A trapped particle with a non-parabolic dispersion

(a) A particle in three dimensions has the energy K + 9r², with ħ = 1 and K = 18p⁴ − 9p²/4, where p is the size of its momentum. Enclose its lowest level with angular momentum ℓ = 2, written 9E₀.
(b) As in (a), with ℓ = 3.

Bounds are rounded outwards (lower ones down, upper ones up). Gaps and percentages come from the rounded numbers as printed.

(a) In momentum space the trap acts as the kinetic energy and K as the potential. Renaming p as r and dividing by 9 gives H = −∇² + V. Here V = 2r⁴ − r²/4. Writing ψ = r²Yf(r), with Y a spherical harmonic, makes f a radial function in 7 dimensions, with ∇²f = f″ + 6f′/r and weight r⁶.

For real W(r), integrating ‖f′ + Wf‖² by parts gives H = A†A + U, with A = d/dr + W and U = V + div W − W², where div W = W′ + 6W/r (it is enough to treat f that vanish near r = 0). As A†A ≥ 0, E₀ ≥ inf U, and a number lies under U if the difference can be written with no negative term.

With W = ar, U = 2r⁴ − (a² + 1/4)r² + 7a, and inf U is largest near a = 2.37. For W = 5r/2,
  div W = 35/2 and W² = 25r²/4
  U = 2r⁴ − 13r²/2 + 35/2
  U − 391/32 = 2r⁴ − 13r²/2 + 169/32 = 2(r² − 13/8)² ≥ 0
so E₀ ≥ 391/32 > 12.218.

Upper bound. The mean energy of any trial state is at least E₀. The state f = e^(−ar²/2) has ⟨rⁿ⁺²⟩/⟨rⁿ⟩ = (n + 7)/(2a), and kinetic energy 7a/2. So ⟨H⟩ = 7a/2 + 63/(2a²) − 7/(8a), which has a minimum near a = 2.59, and a = 5/2 gives E₀ ≤ 35/4 + 126/25 − 7/20 = 336/25 = 13.44.

A more flexible state does better. Take f = (1 + 4r²/3)φ with φ = e^(−7r²/4), so that f′/φ = −14r³/3 − 5r/6. Averaging over the normalized φ², ⟨rⁿ⁺²⟩/⟨rⁿ⟩ = (n + 7)/7, so ⟨r²⟩ = 1, ⟨r⁴⟩ = 9/7, ⟨r⁶⟩ = 99/49 and ⟨r⁸⟩ = 1287/343. Then
  norm = ⟨16r⁴/9 + 8r²/3 + 1⟩ = 16/7 + 8/3 + 1 = 125/21
  kinetic = ⟨196r⁶/9 + 70r⁴/9 + 25r²/36⟩ = 44 + 10 + 25/36 = 1969/36
  potential = ⟨32r⁸/9 + 44r⁶/9 + 4r⁴/3 − r²/4⟩ = 4576/343 + 484/49 + 12/7 − 1/4 = 33865/1372
and E₀ ≤ (1969/36 + 33865/1372)/(125/21) < 13.336.

So 12.218 ≤ E₀ ≤ 13.336, a gap of 8.4% of the height above the bottom of the well (13.3). Numerically (uncertified) E₀ ≈ 13.3192. On the same scale the lower bound misses it by 8.3%, and the upper bounds 13.440 and 13.336 by 0.91% and 0.13%.

(b) Here V = 2r⁴ − r²/4. Writing ψ = r³Yf(r), with Y a spherical harmonic, makes f a radial function in 9 dimensions, with ∇²f = f″ + 8f′/r and weight r⁸.

For real W(r), integrating ‖f′ + Wf‖² by parts gives H = A†A + U, with A = d/dr + W and U = V + div W − W², where div W = W′ + 8W/r (it is enough to treat f that vanish near r = 0).

With W = ar, U = 2r⁴ − (a² + 1/4)r² + 9a, and inf U is largest near a = 2.59. For W = 5r/2,
  div W = 45/2 and W² = 25r²/4
  U = 2r⁴ − 13r²/2 + 45/2
  U − 86/5 = 2r⁴ − 13r²/2 + 53/10 = 2(r² − 13/8)² + 3/160 ≥ 0
so E₀ ≥ 86/5 = 17.2.

Upper bound. Take f = φ = r e^(−5r²/3), so that f′/φ = 1/r − 10r/3. Averaging over the normalized φ², ⟨rⁿ⁺²⟩/⟨rⁿ⟩ = 3(n + 11)/20, so ⟨1/r²⟩ = 20/27, ⟨r²⟩ = 33/20 and ⟨r⁴⟩ = 1287/400. Then
  kinetic = ⟨100r²/9 − 20/3 + 1/r²⟩ = 55/3 − 20/3 + 20/27 = 335/27
  potential = ⟨2r⁴ − r²/4⟩ = 1287/200 − 33/80 = 2409/400
and E₀ ≤ 335/27 + 2409/400 < 18.43.

So 17.20 ≤ E₀ ≤ 18.43, a gap of 6.7% of the height above the bottom of the well (18.4). Numerically (uncertified) E₀ ≈ 18.393. On the same scale the lower bound misses it by 6.5%, and the upper by 0.20%.